Random pinning in a harmonic comb: the zero-point energy

Atoms of mass 1 on the infinite comb (a backbone of A sites, each with one B site hanging from it) have one displacement x each. An A site (1/2 of all) has 2 backbone bonds and 1 tooth bond, and a B site has 1 tooth bond. A bond costs ½K(x_i − x_j)², with K = 1 (backbone) and 1 (tooth), and each A site has a tether x². Independently, with probability 1/2, each tether has its stiffness multiplied by 16.
Bound the quantum ground-state energy per atom, e, with ħ = 1.

Bounds and ranges, including those in percent, are rounded outwards (lower ends down, upper ends up). Gaps and other percentages come from the printed bounds.

Let ξ = 1 or 16 be the factor on a tether's stiffness, so that ξ_k = ⟨ξᵏ⟩ = 17/2, 257/2, 4097/2, 65537/2. With D the force-constant matrix in mass-weighted coordinates, e = ½ tr √D per atom. This is 0.783229 to 0.783230 if every ξ = 1, and 1.725633 to 1.725634 if every ξ = 16. It is jointly concave in the ξ's and, as a trace norm, jointly convex in their square roots. By Jensen's inequality, the uniform crystal with ξ = 17/2 gives e ≤ 1.363, and that with ξ = 25/4 = ⟨√ξ⟩² gives e ≥ 1.226. Raising one ξ lowers D^(−1/2), and with it the slope of e in any other, so e is also concave in the probability. Two pure domains thus give e ≥ 1/2 × 0.783229 + 1/2 × 1.725633 ≥ 1.254.

At most μ₀ = 1 mode per atom can have ω > 0. The moments μ_k = tr Dᵏ per atom are sums over closed walks on the atoms. Staying has the weight (3 + 2ξ)/m on A and 1/m on B, and stepping along a bond −K/m. Using one tether j times brings a factor ξ_j:
μ₁ = 2 + ξ₁ = 21/2
μ₂ = 7 + 6ξ₁ + 2ξ₂ = 315
μ₃ = 29 + 36ξ₁ + 18ξ₂ + 4ξ₃ = 10842
μ₄ = 129 + 208ξ₁ + 132ξ₂ + 8ξ₁² + 48ξ₃ + 8ξ₄ = 379913

Now 2e sums ω over the modes, and μ_k sums ω²ᵏ. By Hölder's inequality, e ≤ ½√(μ₀μ₁) ≤ 1.6202 and e ≥ ½√(μ₁³/μ₂) ≥ 0.9585. Polynomials that are nonnegative for ω ≥ 0 and have no odd power beyond ω, summed over the modes, do better:
(ω − 1.5)²(ω − 6)²(ω² + 15ω + 65.25) = ω⁶ − 85.5ω⁴ + 2900.8125ω² − 7593.75ω + 5285.25 ≥ 0, so 15187.5e ≤ 5285.25μ₀ + 2900.8125μ₁ − 85.5μ₂ + μ₃, or e ≤ 1.2941.
ω(ω − 2)²(ω − 6)²(19ω³ + 304ω² + 1636ω + 3072) = 19ω⁸ − 1556ω⁶ + 39184ω⁴ − 354240ω² + 442368ω ≥ 0, so 884736e ≥ 354240μ₁ − 39184μ₂ + 1556μ₃ − 19μ₄, or e ≥ 1.1623.

Such polynomials with n double roots need the moments up to μ_2n, and the best roots are Gauss nodes. The moments are exact, from an expansion in the fluctuations of ξ with the listed number of terms.
n | μ_2n/μ_(2n−1) | terms | e ≥ | e ≤ | gap/upper bound | seconds from n − 1 to n
2 | 35.0 | 19 | 1.166 | 1.293 | 9.8% | 0.003
3 | 35.2 | 46 | 1.185 | 1.267 | 6.5% | 0.002
4 | 35.3 | 98 | 1.2420 | 1.2569 | 1.2% | 0.003
5 | 35.3 | 194 | 1.2473 | 1.2561 | 0.70% | 0.003
6 | 35.4 | 367 | 1.25475 | 1.25587 | 0.089% | 0.005
8 | 35.5 | 1201 | 1.25537 | 1.25578 | 0.033% | 0.008
10 | 35.6 | 3647 | 1.255659 | 1.255736 | 0.0061% | 0.03
12 | 35.7 | 10572 | 1.255729 | 1.255734 | 0.00040% | 0.06
In all, 1.255729 ≤ e ≤ 1.255734.

The random mixture lies 0.103% to 0.104% above two pure domains. At other probabilities, with n = 15:
probability | μ₁ | μ₂ | e ≥ | e ≤ | excess over domains
0.1 | 4.5 | 75 | 0.877945 | 0.877948 | 0.054% to 0.055%
0.25 | 6.75 | 165 | 1.019816 | 1.019819 | 0.096% to 0.098%
0.75 | 14.25 | 465 | 1.490998 | 1.490999 | 0.064% to 0.065%
0.9 | 16.5 | 555 | 1.631853 | 1.631854 | 0.028% to 0.029%